Which rows of the Q and G conditions a lower bound can do without

Example 1: the anion FHN⁻ (SMILES [NH-]F), in 6-31G**

The anion FHN⁻ (SMILES [NH-]F). Its nuclei are fixed at these points, in Å:
N 0.145 0.783 0
F −0.018 −0.727 0
H −0.858 1.064 0
We keep 14 electrons in 31 localized RHF/6-31G** orbitals, and freeze 4 core electrons. Filled in Hartree–Fock: 1 = sp(N), 2 = pz(N), 3 = σ(N–F), 4 = σ(N–H), 5 = s(F), 6 = p(F), 7 = pz(F). Empty: 8 = σ*(N–F), 9 = σ*(N–H). Outer (empty, and beyond the valence shells): 10–18 = s, px, py, pz, dxy, dyz, dz², dxz, dx²−y² on N; 19–27 = s, px, py, pz, dxy, dyz, dz², dxz, dx²−y² on F; 28–31 = s, px, py, pz on H.

H is the Hamiltonian in these orbitals, defined by its integrals rounded to doubles, and E₀ is its lowest singlet energy, in this finite basis and not the continuum. Energies are in millihartree, measured from the Hartree–Fock energy, rounded to −154.29943 hartree. Hartree–Fock means the solution that our iterations reach, which need not be the lowest. Bounds are proved, rounding errors included, and other numbers are only computed. The bounds are rounded outwards, and the windows between them come from the printed numbers, as do percentages. A solve can stop short of its optimum, usually by under 0.1 millihartree, so two solves of the same program can differ slightly.

A lower bound L comes from a semidefinite program that writes H − L as a sum of squares, plus terms that vanish at this electron number and spin. The P, Q and G conditions supply the squares O†O in which O is a sum of terms a_p a_q (P), of terms a†_p a†_q (Q), or of terms a†_p a_q and a constant (G). The T2′ condition supplies (C + u)†(C + u) + (C + v)(C + v)†, whose three-body parts cancel. Here C is a sum of cubic terms a†_p a_q a_r, and u and v are sums of single annihilators. We use the doublet part of T2′, in which C has spin ½ and is a sum of terms E_pq a_r, where E_pq = a†_p↑ a_q↑ + a†_p↓ a_q↓. The dual program minimizes the energy over one- and two-electron density matrices that give the vanishing terms a zero mean and no allowed square a negative one. No real state need have these relaxed density matrices. A square's mean is a quadratic form in its coefficients, so each condition says that this form's matrix has no negative eigenvalue. To write it, we normal-order the terms with respect to Hartree–Fock, and count distinct products of spin-orbital operators as orthonormal.

An upper bound comes from a trial state, for which we try two or more choices of orbitals and starting point, suggested by a rough solve with T2′, and keep the most promising. Apart from the bound, we compute the state's second-order perturbation correction, from a random sample of its terms if there are too many to sum.

A selected-CI trial state of about 1 million determinants in localized orbitals gives E₀ ≤ −361.0, and second-order perturbation theory would lower its energy by 2.4. P, Q and G give E₀ ≥ −453.0, so the window between the bounds is 92.0 wide.

We also impose T2′ on the 729 index triples pqr with no outer index, and keep it throughout this search. Then E₀ ≥ −451.6, a window of 90.6.

Each of P, Q and G splits into blocks by the spin of O, with a row for each of its orthonormal two-operator terms. The table describes an optimal certificate, apart from its T2′ squares. A block's weight is the sum of its squared coefficients, its rank counts the orthogonal squares that weigh over 1 millihartree, and its slack is the mean of its squares in the trial state. A spin multiplet of squares counts once in the rank, and in full in the weight. With T2′, the ranks can depend on how many squares our solver starts with, and need not be what the optimum requires.
block | rows | rank | weight | slack
singlet P | 496 | 291 | 37000 | 13.6
triplet P | 465 | 229 | 87000 | 14.6
singlet Q | 496 | 15 | 2900 | 5.5
triplet Q | 465 | 2 | 220 | 0.9
singlet G | 961 | 170 | 59000 | 37.5
triplet G | 961 | 107 | 30000 | 13.5

We now remove rows from Q and G, to make the program smaller. We sort the orbitals into classes: d = 14–18, 23–27 (outer d or f); f = 1–7 (filled); e = 8, 9 (empty valence); o = 10–13, 19–22, 28–31 (other outer). The rows d†o of G are the terms a†_p a_q with p in d and q in o, the rows d†o† of Q are the terms a†_p a†_q, and ∗ is any orbital. Each round tries several removals, solves each roughly to find its loss, and keeps the one that loses least per row. We then solve that one accurately, so its bound can differ a little from what the loss suggests. Before solving, we find the rows' weight in the present certificate, and their deletion cost: the mean that the squares would have at the relaxed density matrices, where they now vanish, if we just deleted those terms.

A round's candidates are all such sets of rows, each within one block, that hold over 3.5% of the rows left in Q and G, counting as one any that would remove the same pairs of orbitals from the same block. If we have more than eight to choose from, we try the four with the lowest value of (deletion cost + 0.01 × weight + 0.3)/rows^1.5, and four others at random. We leave out of the tables any whose solve doesn't converge. We stop after 11 rounds, or sooner if our losses reach half the window of P, Q and G, or if a round has fewer than four removals to compare.

Round 1, with 2883 rows of Q and G. We try 8 of the 30 candidates.
removal | rows | weight | deletion cost
(a) d†o† from triplet Q | 120 | 0.0 | 0.00
(b) d†∗† from triplet Q | 255 | 10 | 0.16
(c) o†∗† from triplet Q | 294 | 17 | 0.26
(d) ∗†∗† from triplet Q | 465 | 220 | 0.00
(e) o†∗ from singlet G | 372 | 5600 | 167
(f) f†∗ from triplet G | 217 | 23000 | 44.0
(g) ∗†f from triplet G | 217 | 1200 | 45.5
(h) ∗†o from triplet G | 372 | 14000 | 26.4
Losses (here and below, from the unrounded bounds), smallest first: (a) 0.00, (b) 0.10, (c) 0.12, (d) 0.16, (h) 28.9, (g) 33.6, (f) 40.8, (e) 2040.
We remove (a), which leaves E₀ ≥ −451.6, a window of 90.6.

Round 2, with 2763 rows of Q and G. We try 8 of the 31 candidates.
removal | rows | weight | deletion cost
(a) d†o† from singlet Q | 120 | 0.9 | 0.90
(b) d†∗† from triplet Q | 135 | 10 | 0.15
(c) o†∗† from triplet Q | 174 | 17 | 0.25
(d) ∗†∗† from triplet Q | 345 | 220 | 0.00
(e) d†d from singlet G | 100 | 5500 | 10.1
(f) ∗†d from singlet G | 310 | 27000 | 106
(g) ∗†∗ from singlet G | 961 | 59000 | 2.6
(h) ∗†∗ from triplet G | 961 | 30000 | 0.00
Losses, smallest first: (b) 0.11, (c) 0.13, (d) 0.16, (a) 1.1, (h) 49.3, (e) 87.7, (f) 695, (g) 3410.
We remove (d), which leaves E₀ ≥ −451.8, a window of 90.8.

Round 3, with 2418 rows of Q and G. We try 8 of the 27 candidates.
removal | rows | weight | deletion cost
(a) d†o† from singlet Q | 120 | 0.9 | 0.90
(b) d†∗† from singlet Q | 265 | 29 | 11.7
(c) o†∗† from singlet Q | 306 | 28 | 11.9
(d) ∗†∗† from singlet Q | 496 | 2900 | 0.00
(e) d†∗ from triplet G | 310 | 1900 | 10.6
(f) o†d from triplet G | 120 | 520 | 1.3
(g) o†∗ from triplet G | 372 | 2100 | 21.4
(h) ∗†d from triplet G | 310 | 14000 | 18.7
Losses, smallest first: (f) 0.93, (a) 1.1, (b) 7.5, (c) 8.4, (d) 10.6, (e) 16.7, (g) 25.1, (h) 29.6.
We remove (f), which leaves E₀ ≥ −452.7, a window of 91.7.

Round 4, with 2298 rows of Q and G. We try 8 of the 31 candidates.
removal | rows | weight | deletion cost
(a) d†o† from singlet Q | 120 | 0.9 | 0.93
(b) f†o† from singlet Q | 84 | 18 | 0.30
(c) o†∗† from singlet Q | 306 | 30 | 12.3
(d) ∗†∗† from singlet Q | 496 | 2900 | 0.00
(e) d†o from singlet G | 120 | 1100 | 3.0
(f) ∗†o from singlet G | 372 | 26000 | 165
(g) o†o from triplet G | 144 | 1400 | 2.3
(h) ∗†f from triplet G | 217 | 1200 | 46.6
Losses, smallest first: (b) 0.79, (a) 1.2, (g) 3.3, (e) 5.1, (c) 8.7, (d) 10.9, (h) 34.2, (f) 2410.
We remove (b), which leaves E₀ ≥ −453.5, a window of 92.5.

Round 5, with 2214 rows of Q and G. We try 8 of the 31 candidates.
removal | rows | weight | deletion cost
(a) d†o† from singlet Q | 120 | 0.9 | 0.90
(b) d†∗† from singlet Q | 265 | 26 | 11.5
(c) o†o† from singlet Q | 78 | 8.7 | 8.6
(d) ∗†∗† from singlet Q | 412 | 2800 | 0.00
(e) d†d from singlet G | 100 | 5500 | 9.9
(f) ∗†f from singlet G | 217 | 4100 | 372
(g) d†o from triplet G | 120 | 280 | 0.59
(h) o†o from triplet G | 144 | 1400 | 2.3
Losses, smallest first: (g) 0.56, (a) 1.1, (h) 3.4, (c) 6.8, (b) 7.4, (d) 10.1, (e) 92.0, (f) 2810.
We remove (g), which leaves E₀ ≥ −454.0, a window of 93.0.

Round 6, with 2094 rows of Q and G. We try 8 of the 30 candidates.
removal | rows | weight | deletion cost
(a) d†o† from singlet Q | 120 | 0.9 | 0.91
(b) d†∗† from singlet Q | 265 | 27 | 11.7
(c) o†o† from singlet Q | 78 | 8.7 | 8.6
(d) o†∗† from singlet Q | 222 | 12 | 11.5
(e) ∗†∗† from singlet Q | 412 | 2800 | 0.00
(f) ∗†f from singlet G | 217 | 4100 | 372
(g) ∗†∗ from singlet G | 961 | 60000 | 2.6
(h) o†o from triplet G | 144 | 1300 | 2.2
Losses, smallest first: (a) 1.1, (h) 3.4, (c) 6.8, (b) 7.4, (d) 7.9, (e) 10.2, (f) 2810, (g) 4270.
We remove (a), which leaves E₀ ≥ −455.1, a window of 94.1.

Round 7, with 1974 rows of Q and G. We try 8 of the 34 candidates.
removal | rows | weight | deletion cost
(a) d†f† from singlet Q | 70 | 15 | 0.39
(b) d†∗† from singlet Q | 145 | 24 | 9.8
(c) o†o† from singlet Q | 78 | 8.0 | 7.9
(d) ∗†∗† from singlet Q | 292 | 2500 | 0.00
(e) d†∗ from singlet G | 310 | 6700 | 95.6
(f) d†∗ from triplet G | 190 | 1200 | 10.9
(g) o†∗ from triplet G | 252 | 1400 | 21.9
(h) ∗†d from triplet G | 190 | 14000 | 18.5
Losses, smallest first: (a) 0.56, (c) 6.1, (b) 6.3, (d) 9.1, (f) 16.8, (g) 27.2, (h) 30.4, (e) 623.
We remove (a), which leaves E₀ ≥ −455.7, a window of 94.7.

Round 8, with 1904 rows of Q and G. We try 8 of the 32 candidates.
removal | rows | weight | deletion cost
(a) o†∗† from singlet Q | 102 | 9.2 | 9.0
(b) ∗†∗† from singlet Q | 222 | 2300 | 0.00
(c) d†∗ from singlet G | 310 | 6700 | 96.0
(d) ∗†f from singlet G | 217 | 4200 | 376
(e) d†∗ from triplet G | 190 | 1200 | 11.1
(f) f†o from triplet G | 84 | 11000 | 24.3
(g) o†∗ from triplet G | 252 | 1400 | 22.2
(h) ∗†o from triplet G | 252 | 14000 | 27.6
Losses, smallest first: (a) 6.4, (b) 8.5, (f) 16.1, (e) 17.2, (g) 27.7, (h) 32.8, (c) 646, (d) 2810.
We remove (b), which leaves E₀ ≥ −464.2, a window of 103.2.

Round 9, with 1682 rows of Q and G. We try 8 of the 32 candidates.
removal | rows | weight | deletion cost
(a) d†f from singlet G | 70 | 85 | 83.2
(b) d†o from singlet G | 120 | 1300 | 4.0
(c) d†∗ from triplet G | 190 | 1700 | 12.9
(d) f†d from triplet G | 70 | 11000 | 16.6
(e) f†o from triplet G | 84 | 14000 | 30.7
(f) o†f from triplet G | 84 | 27 | 26.5
(g) o†o from triplet G | 144 | 1400 | 2.1
(h) o†∗ from triplet G | 252 | 1400 | 28.9
Losses, smallest first: (g) 2.9, (b) 6.1, (f) 18.4, (c) 20.3, (e) 21.4, (d) 22.1, (h) 39.0, (a) 225.
We remove (g), which leaves E₀ ≥ −467.1, a window of 106.1.

Round 10, with 1538 rows of Q and G. We try 8 of the 31 candidates.
removal | rows | weight | deletion cost
(a) d†d from singlet G | 100 | 6600 | 12.3
(b) d†o from singlet G | 120 | 1000 | 3.6
(c) o†d from singlet G | 120 | 1300 | 3.7
(d) ∗†d from singlet G | 310 | 29000 | 112
(e) d†d from triplet G | 100 | 1800 | 1.6
(f) d†∗ from triplet G | 190 | 1800 | 13.4
(g) o†f from triplet G | 84 | 31 | 30.2
(h) ∗†d from triplet G | 190 | 14000 | 19.8
Losses, smallest first: (e) 3.6, (c) 5.6, (b) 5.8, (f) 21.2, (h) 34.9, (g) 35.3, (a) 104, (d) 756.
We remove (e), which leaves E₀ ≥ −470.7, a window of 109.7.

Round 11, with 1438 rows of Q and G. We try 8 of the 30 candidates.
removal | rows | weight | deletion cost
(a) d†o from singlet G | 120 | 1100 | 4.0
(b) f†o from singlet G | 84 | 20000 | 138
(c) e†∗ from singlet G | 62 | 3900 | 117
(d) o†d from singlet G | 120 | 1400 | 4.0
(e) ∗†o from singlet G | 372 | 27000 | 174
(f) ∗†∗ from singlet G | 961 | 62000 | 2.5
(g) d†∗ from triplet G | 90 | 28 | 16.4
(h) ∗†∗ from triplet G | 477 | 31000 | 0.00
Losses, smallest first: (d) 5.8, (a) 6.2, (g) 17.6, (h) 66.8, (c) 289, (b) 1080, (e) 4180, (f) 5970.
We remove (d), which leaves E₀ ≥ −476.5, a window of 115.5.

In all, removing 54% of the rows of Q and G has taken the window from 90.6 to 115.5.

Example 2: the cation FH₂N₂⁺ (SMILES N=[NH+]F), in 6-31+G

The definitions and methods carry over from above, with every symbol now referring to this example.

The cation FH₂N₂⁺ (SMILES N=[NH+]F, with its heavy atoms numbered from the left). Its nuclei are fixed at these points, in Å:
N1 −0.139 1.144 0
N2 0.4 0.117 0
F −0.233 −1.118 0
H4 −1.162 1.283 0
H5 1.433 −0.044 0
We keep 18 electrons in 40 localized RHF/6-31+G orbitals, and freeze 6 core electrons. Filled in Hartree–Fock: 1 = sp(N1), 2 = σ(N1–N2), 3 = πz(N1–N2), 4 = σ(N1–H4), 5 = σ(N2–F), 6 = σ(N2–H5), 7 = s(F), 8 = p(F), 9 = pz(F). Empty: 10 = σ*(N1–N2), 11 = πz*(N1–N2), 12 = σ*(N1–H4), 13 = σ*(N2–F), 14 = σ*(N2–H5). Outer (empty, and beyond the valence shells): 15–22 = s, s′, px, py, pz, px′, py′, pz′ on N1; 23–30 = s, s′, px, py, pz, px′, py′, pz′ on N2; 31–38 = s, s′, px, py, pz, px′, py′, pz′ on F; 39 = s on H4; 40 = s on H5.

Energies are in millihartree, measured from the Hartree–Fock energy, rounded to −208.96781 hartree.

A selected-CI trial state of about 500,000 determinants in localized orbitals gives E₀ ≤ −376.6, and second-order perturbation theory would lower its energy by 11.9. P, Q and G give E₀ ≥ −489.4, so the window between the bounds is 112.8 wide.

The table describes an optimal certificate.
block | rows | rank | weight | slack
singlet P | 820 | 484 | 41000 | 9.0
triplet P | 780 | 399 | 85000 | 9.9
singlet Q | 820 | 30 | 3200 | 8.2
triplet Q | 780 | 10 | 1400 | 3.4
singlet G | 1600 | 304 | 54000 | 63.3
triplet G | 1600 | 193 | 28000 | 18.9

We now remove rows from Q and G, to make the program smaller. We sort the orbitals into classes: f = 1–9 (filled); e = 10–14 (empty valence); o = 15–40 (outer). The rows f†o of G are the terms a†_p a_q with p in f and q in o, the rows f†o† of Q are the terms a†_p a†_q, and ∗ is any orbital.

With P, Q and G alone, we pass over any candidate that has 30% or more of the weight that Q and G began with.

Round 1, with 4800 rows of Q and G. We try 8 of the 32 candidates.
removal | rows | weight | deletion cost
(a) f†o† from singlet Q | 234 | 33 | 0.71
(b) e†∗† from singlet Q | 190 | 180 | 31.3
(c) o†o† from singlet Q | 351 | 7.7 | 7.7
(d) f†∗† from triplet Q | 315 | 1400 | 0.69
(e) o†o† from triplet Q | 325 | 0.1 | 0.09
(f) o†∗† from triplet Q | 689 | 120 | 1.5
(g) ∗†∗† from triplet Q | 780 | 1400 | 0.00
(h) o†∗ from singlet G | 1040 | 8200 | 170
Losses (here and below, from the unrounded bounds), smallest first: (e) 0.09, (f) 1.3, (a) 1.7, (d) 2.5, (g) 2.5, (c) 7.4, (b) 21.8, (h) 3230.
We remove (e), which leaves E₀ ≥ −489.5, a window of 112.9.

Round 2, with 4475 rows of Q and G. We try 8 of the 31 candidates.
removal | rows | weight | deletion cost
(a) f†o† from singlet Q | 234 | 33 | 0.70
(b) o†∗† from singlet Q | 715 | 46 | 13.3
(c) f†o† from triplet Q | 234 | 110 | 1.2
(d) f†∗† from triplet Q | 315 | 1300 | 0.54
(e) e†∗† from triplet Q | 185 | 1100 | 1.6
(f) o†∗† from triplet Q | 364 | 110 | 1.4
(g) o†f from singlet G | 234 | 130 | 132
(h) ∗†f from singlet G | 360 | 6000 | 453
Losses, smallest first: (c) 1.1, (f) 1.2, (a) 1.7, (e) 2.4, (d) 2.5, (b) 11.7, (g) 754, (h) 8140.
We remove (f), which leaves E₀ ≥ −490.7, a window of 114.1.

Round 3, with 4111 rows of Q and G. We try 8 of the 26 candidates.
removal | rows | weight | deletion cost
(a) f†o† from singlet Q | 234 | 36 | 0.74
(b) o†o† from singlet Q | 351 | 7.7 | 7.6
(c) o†∗† from singlet Q | 715 | 49 | 13.6
(d) ∗†∗† from singlet Q | 820 | 3200 | 0.00
(e) o†o from singlet G | 676 | 7900 | 28.7
(f) f†o from triplet G | 234 | 16000 | 20.1
(g) o†f from triplet G | 234 | 19 | 18.8
(h) o†∗ from triplet G | 1040 | 3900 | 22.0
Losses, smallest first: (a) 1.7, (b) 7.3, (g) 11.3, (c) 12.0, (f) 14.8, (d) 27.2, (h) 30.6, (e) 2640.
We remove (a), which leaves E₀ ≥ −492.4, a window of 115.8.

Round 4, with 3877 rows of Q and G. We try 8 of the 24 candidates.
removal | rows | weight | deletion cost
(a) o†o† from singlet Q | 351 | 7.2 | 7.1
(b) o†∗† from singlet Q | 481 | 12 | 11.7
(c) ∗†∗† from singlet Q | 586 | 2800 | 0.00
(d) e†∗ from singlet G | 200 | 7500 | 298
(e) o†o from singlet G | 676 | 8000 | 29.0
(f) o†o from triplet G | 676 | 3900 | 3.3
(g) o†∗ from triplet G | 1040 | 4000 | 22.8
(h) ∗†e from triplet G | 200 | 2400 | 33.2
Losses, smallest first: (f) 5.3, (a) 6.9, (b) 10.3, (c) 25.4, (h) 28.3, (g) 32.1, (d) 2930, (e) 2940.
We remove (f), which leaves E₀ ≥ −497.7, a window of 121.1.

Round 5, with 3201 rows of Q and G. We try 8 of the 28 candidates.
removal | rows | weight | deletion cost
(a) o†o† from singlet Q | 351 | 7.5 | 7.4
(b) o†∗† from singlet Q | 481 | 13 | 12.4
(c) ∗†∗† from singlet Q | 586 | 2800 | 0.00
(d) e†o from singlet G | 130 | 5000 | 11.4
(e) e†∗ from singlet G | 200 | 7100 | 298
(f) o†e from singlet G | 130 | 250 | 9.4
(g) o†e from triplet G | 130 | 65 | 1.8
(h) ∗†o from triplet G | 364 | 23000 | 30.9
Losses, smallest first: (g) 2.5, (a) 7.5, (b) 11.2, (c) 25.9, (h) 42.6, (f) 49.6, (d) 69.7, (e) 2980.
We remove (g), which leaves E₀ ≥ −500.1, a window of 123.5.

Round 6, with 3071 rows of Q and G. We try 8 of the 25 candidates.
removal | rows | weight | deletion cost
(a) e†o† from singlet Q | 130 | 5.2 | 5.0
(b) o†o† from singlet Q | 351 | 7.7 | 7.6
(c) o†∗† from singlet Q | 481 | 13 | 12.6
(d) ∗†∗† from singlet Q | 586 | 2800 | 0.00
(e) o†e from singlet G | 130 | 270 | 11.2
(f) ∗†f from singlet G | 360 | 6300 | 456
(g) f†∗ from triplet G | 360 | 23000 | 62.1
(h) ∗†o from triplet G | 364 | 22000 | 29.7
Losses, smallest first: (a) 6.1, (b) 7.8, (c) 11.7, (d) 26.8, (h) 42.0, (e) 51.5, (g) 69.2, (f) 11000.
We remove (b), which leaves E₀ ≥ −508.0, a window of 131.4.

Round 7, with 2720 rows of Q and G. We try 8 of the 23 candidates.
removal | rows | weight | deletion cost
(a) e†o† from singlet Q | 130 | 3.3 | 3.1
(b) ∗†∗† from singlet Q | 235 | 1600 | 0.00
(c) e†o from singlet G | 130 | 5300 | 12.7
(d) o†f from singlet G | 234 | 140 | 140
(e) o†o from singlet G | 676 | 7100 | 27.7
(f) o†∗ from singlet G | 1040 | 7500 | 179
(g) ∗†f from singlet G | 360 | 6600 | 466
(h) f†o from triplet G | 234 | 21000 | 31.4
Losses, smallest first: (a) 3.8, (b) 19.0, (h) 45.3, (c) 71.5, (d) 802, (e) 4300, (f) 6650, (g) 11200.
We remove (a), which leaves E₀ ≥ −511.8, a window of 135.2.

Round 8, with 2590 rows of Q and G. We try 8 of the 22 candidates.
removal | rows | weight | deletion cost
(a) ∗†∗† from singlet Q | 105 | 1100 | 0.00
(b) e†o from singlet G | 130 | 5600 | 13.8
(c) o†f from singlet G | 234 | 140 | 141
(d) o†e from singlet G | 130 | 290 | 11.3
(e) o†o from singlet G | 676 | 7200 | 28.2
(f) o†∗ from singlet G | 1040 | 7700 | 180
(g) o†f from triplet G | 234 | 30 | 28.6
(h) ∗†f from triplet G | 360 | 1700 | 79.7
Losses, smallest first: (a) 15.1, (g) 37.0, (d) 51.4, (b) 73.8, (h) 79.6, (c) 800, (e) 4300, (f) 6650.
We remove (a), which leaves E₀ ≥ −526.9, a window of 150.3.

Round 9, with 2485 rows of Q and G. We try 8 of the 21 candidates.
removal | rows | weight | deletion cost
(a) ∗†∗† from triplet Q | 91 | 1600 | 0.00
(b) e†o from singlet G | 130 | 6400 | 15.8
(c) o†e from singlet G | 130 | 270 | 11.6
(d) o†o from singlet G | 676 | 6900 | 28.1
(e) o†∗ from singlet G | 1040 | 7300 | 177
(f) f†∗ from triplet G | 360 | 25000 | 86.6
(g) o†f from triplet G | 234 | 32 | 31.0
(h) ∗†f from triplet G | 360 | 1700 | 89.5
Losses, smallest first: (a) 7.4, (g) 39.6, (c) 54.5, (b) 89.7, (h) 94.1, (f) 106, (d) 4280, (e) 6640.
We remove (a), which leaves E₀ ≥ −534.3, a window of 157.7.

Round 10, with 2394 rows of Q and G. We try 8 of the 20 candidates.
removal | rows | weight | deletion cost
(a) e†o from singlet G | 130 | 6900 | 15.4
(b) e†∗ from singlet G | 200 | 9200 | 346
(c) o†f from singlet G | 234 | 140 | 133
(d) o†e from singlet G | 130 | 260 | 12.2
(e) o†o from singlet G | 676 | 7000 | 28.4
(f) o†∗ from singlet G | 1040 | 7300 | 174
(g) f†o from triplet G | 234 | 21000 | 31.6
(h) o†f from triplet G | 234 | 31 | 29.8
Losses, smallest first: (h) 37.8, (g) 50.4, (d) 55.3, (a) 98.8, (c) 783, (e) 4270, (b) 5360, (f) 6630.
We remove (h), which leaves E₀ ≥ −572.1, a window of 195.5.

In all, removing 55% of the rows of Q and G has taken the window from 112.8 to 195.5.

Example 3: nitrous acid with its O1–N–O3 angle at 140°, in 6-31+G

The definitions and methods carry over from above, with every symbol now referring to this example.

Nitrous acid (HNO₂, SMILES ON=O, with its heavy atoms numbered from the left), with its O1–N–O3 angle set to 140°. Its nuclei are fixed at these points, in Å:
O1 0.196 −1.141 0
N 0.31 0.185 0
O3 −0.376 1.162 0
H −0.736 −1.462 0
We keep 18 electrons in 38 localized RHF/6-31+G orbitals, and freeze 6 core electrons. Filled in Hartree–Fock: 1 = sp(O1), 2 = pz(O1), 3 = σ(O1–N), 4 = σ(O1–H), 5 = sp(N), 6 = σ(N–O3), 7 = πz(N–O3), 8 = s(O3), 9 = p(O3). Empty: 10 = σ*(O1–N), 11 = σ*(O1–H), 12 = σ*(N–O3), 13 = πz*(N–O3). Outer (empty, and beyond the valence shells): 14–21 = s, s′, px, py, pz, px′, py′, pz′ on O1; 22–29 = s, s′, px, py, pz, px′, py′, pz′ on N; 30–37 = s, s′, px, py, pz, px′, py′, pz′ on O3; 38 = s on H.

Energies are in millihartree, measured from the Hartree–Fock energy, rounded to −204.48071 hartree.

A selected-CI trial state of about 1 million determinants in localized orbitals gives E₀ ≤ −392.7, and second-order perturbation theory would lower its energy by 11.3. P, Q and G give E₀ ≥ −518.0, so the window between the bounds is 125.3 wide.

The table describes an optimal certificate.
block | rows | rank | weight | slack
singlet P | 741 | 418 | 31000 | 9.6
triplet P | 703 | 347 | 66000 | 9.5
singlet Q | 741 | 32 | 3200 | 10.2
triplet Q | 703 | 13 | 2000 | 5.9
singlet G | 1444 | 278 | 47000 | 69.9
triplet G | 1444 | 174 | 22000 | 20.0

We now remove rows from Q and G, to make the program smaller. We sort the orbitals into classes: n = 1, 2, 5, 8, 9 (filled, on one atom); f = 3, 4, 6, 7 (other filled); e = 10–38 (empty). The rows n†e of G are the terms a†_p a_q with p in n and q in e, the rows n†e† of Q are the terms a†_p a†_q, and ∗ is any orbital.

With P, Q and G alone, we pass over any candidate that has 30% or more of the weight that Q and G began with.

Round 1, with 4332 rows of Q and G. We try 8 of the 24 candidates.
removal | rows | weight | deletion cost
(a) n†∗† from singlet Q | 180 | 2300 | 23.8
(b) ∗†∗† from singlet Q | 741 | 3200 | 0.00
(c) e†e† from triplet Q | 406 | 1.0 | 0.93
(d) e†∗† from triplet Q | 667 | 1900 | 0.40
(e) ∗†∗† from triplet Q | 703 | 2000 | 0.00
(f) f†∗ from singlet G | 152 | 17000 | 221
(g) ∗†f from singlet G | 152 | 2600 | 248
(h) f†∗ from triplet G | 152 | 7500 | 35.8
Losses (here and below, from the unrounded bounds), smallest first: (c) 0.59, (d) 5.3, (e) 5.3, (a) 29.2, (b) 34.3, (h) 37.4, (g) 2420, (f) 2720.
We remove (c), which leaves E₀ ≥ −518.6, a window of 125.9.

Round 2, with 3926 rows of Q and G. We try 8 of the 31 candidates.
removal | rows | weight | deletion cost
(a) n†e† from singlet Q | 145 | 180 | 3.5
(b) e†e† from singlet Q | 435 | 45 | 41.2
(c) e†∗† from singlet Q | 696 | 320 | 43.8
(d) ∗†∗† from singlet Q | 741 | 3200 | 0.00
(e) ∗†n from singlet G | 190 | 2900 | 235
(f) ∗†f from singlet G | 152 | 2700 | 249
(g) n†∗ from triplet G | 190 | 7700 | 26.6
(h) e†e from triplet G | 841 | 6700 | 11.4
Losses, smallest first: (a) 6.1, (h) 17.1, (b) 27.9, (c) 32.3, (d) 34.5, (g) 36.5, (f) 2660, (e) 4040.
We remove (h), which leaves E₀ ≥ −535.6, a window of 142.9.

Round 3, with 3085 rows of Q and G. We try 8 of the 36 candidates.
removal | rows | weight | deletion cost
(a) n†e† from singlet Q | 145 | 260 | 4.8
(b) f†e† from singlet Q | 116 | 140 | 2.6
(c) e†∗† from singlet Q | 696 | 450 | 46.1
(d) ∗†∗† from singlet Q | 741 | 3300 | 0.00
(e) f†e† from triplet Q | 116 | 2500 | 9.2
(f) n†e from singlet G | 145 | 15000 | 132
(g) e†e from singlet G | 841 | 11000 | 97.4
(h) ∗†f from singlet G | 152 | 2400 | 244
Losses, smallest first: (b) 7.2, (a) 7.8, (e) 12.9, (c) 38.6, (d) 42.1, (f) 1150, (h) 2720, (g) 9440.
We remove (a), which leaves E₀ ≥ −543.5, a window of 150.8.

Round 4, with 2940 rows of Q and G. We try 8 of the 34 candidates.
removal | rows | weight | deletion cost
(a) f†e† from singlet Q | 116 | 110 | 2.1
(b) e†e† from singlet Q | 435 | 40 | 36.2
(c) e†∗† from singlet Q | 551 | 150 | 37.8
(d) ∗†∗† from singlet Q | 596 | 2200 | 0.00
(e) n†e† from triplet Q | 145 | 750 | 10.6
(f) n†∗ from singlet G | 190 | 17000 | 192
(g) f†e from singlet G | 116 | 14000 | 165
(h) ∗†∗ from triplet G | 603 | 16000 | 0.00
Losses, smallest first: (a) 7.6, (e) 8.7, (b) 29.0, (c) 30.8, (d) 34.3, (h) 72.3, (g) 1640, (f) 5550.
We remove (c), which leaves E₀ ≥ −574.2, a window of 181.5.

Round 5, with 2389 rows of Q and G. We try 8 of the 29 candidates.
removal | rows | weight | deletion cost
(a) n†∗† from triplet Q | 175 | 1100 | 13.4
(b) e†∗† from triplet Q | 261 | 3600 | 1.0
(c) ∗†∗† from triplet Q | 297 | 3800 | 0.00
(d) e†f from singlet G | 116 | 230 | 217
(e) e†e from singlet G | 841 | 12000 | 118
(f) e†∗ from singlet G | 1102 | 13000 | 513
(g) ∗†n from triplet G | 190 | 470 | 41.9
(h) ∗†e from triplet G | 261 | 17000 | 78.0
Losses, smallest first: (a) 15.1, (b) 23.6, (c) 24.1, (g) 56.8, (h) 102, (d) 983, (e) 11000, (f) 13300.
We remove (c), which leaves E₀ ≥ −598.4, a window of 205.7.

In all, removing 52% of the rows of Q and G has taken the window from 125.3 to 205.7.